The spin of five strongly repelling electrons on a seven-dot piece of the triangular lattice

The dots, with one orbital each, lie on a triangular grid:

     1
   2   3
 4   5   6   7

The 10 nearest-neighbour bonds are 1–2–3, 4–5–6–7, 1–3, 2–4, 2–5, 3–5 and 3–6. The Hamiltonian is H = −t Σ hᵢⱼ + U Σ nᵢ↑nᵢ↓, where hᵢⱼ = Σσ (c†ᵢσ cⱼσ + h.c.) hops along a bond. Here t = 1, so energies are in units of t.

This finite Hubbard model holds five electrons, and E(S) is its lowest energy with total spin S. Which spin does the ground state have at large U, and from which U on can that be proved?

Each U that suffices for the proof is rounded up, as are bounds marked ≤. Ratios come from the printed numbers.

The one-electron levels are −3.26685, −1.10922, −0.61803, 0.22649, 1.36723, 1.61803 and 1.78234. The fully polarized state fills the lowest five, for an energy of −3.4004 at any U. Let T be the hopping, P project on states with no doubly occupied dot, and Q = 1 − P. At U = ∞ only PTP is left.

S | multiplets in P | in Q | lowest of T | lowest of PTP
1/2 | 105 | 385 | −9.3702 | −4.54505
3/2 | 84 | 140 | −8.0345 | −4.53697
5/2 | 21 | 0 | −3.4004 | −3.40037

The doublet wins at U = ∞, and since that state feels no repulsion, its energy E* ≈ −4.54505 is an upper bound at every U. For another spin, let γ be the height of PTP above E*, and κ the depth of T below E*, so that Q(H − E*)Q ≥ U − κ. With B = QTP, the Schur complement shows that this spin lies above E* once U > κ + ‖B(PTP − E*)⁻¹B†‖, and more crudely once U > κ + ‖B‖²/γ. For S = 3/2 the crude value is about 3.4895 + 15.44/0.00808. Keeping all of QHQ gives the exact U at which the spin passes E*. Each value is rounded up and verified (0.04 s in all), and covers every larger U. S = 5/2 has no states in Q, and stays above E*.

S | κ | γ | ‖B‖² | U that suffices: crude | with the resolvent | with all of QHQ
3/2 | 3.4895 | 0.00808 | 15.44 | 1915 | 1850 | 1844

So the ground state is a doublet for every U ≥ 1844. The crude test asks for 1.04 times that, and the resolvent for 1.00 times. The doublet's own energy is lower at finite U, and an upper bound found at one U holds for all smaller U. Using it in place of E* extends the proof a step at a time.

from U | E(1/2) ≤ | first other spin to reach it | proved down to U
1844 | −4.5543 | 3/2 | 859
859 | −4.5649 | 3/2 | 532
532 | −4.5770 | 3/2 | 371
371 | −4.5909 | 3/2 | 275
275 | −4.6068 | 3/2 | 212
212 | −4.6251 | 3/2 | 168
168 | −4.6458 | 3/2 | 135
135 | −4.6702 | 3/2 | 110

Together these prove S = 1/2 for all U ≥ 110, where we stop. Uncertified values of E(S) − E*, for the spins that depend on U, are:

U | S = 1/2 | S = 3/2
10 | −1.418 | −1.168
20 | −0.786 | −0.658
50 | −0.332 | −0.278
100 | −0.168 | −0.138
200 | −0.085 | −0.066
500 | −0.034 | −0.022
1000 | −0.017 | −0.007

Other electron numbers N < 7 go the same way. Near ties at U = ∞ are left undecided.

N | E* | other S | κ | γ | ‖B‖² | U with the resolvent | with all of QHQ
2 | −5.1565 (S = 0) | 1 | −0.7804 | 0.7804 | 0.00 | 0 | 0
3 | −5.7419 (S = 1/2) | 3/2 | −0.7478 | 0.7478 | 0.00 | 0 | 0
4 | −5.4324 (S = 1) | 0 | 3.3197 | 0.0454 | 19.90 | 263 | 256
4 | the same | 2 | −0.6648 | 0.6648 | 0.00 | 0 | 0
6 | −2.786 (S = 0 or 1, within 0.01) | – | – | – | – | – | –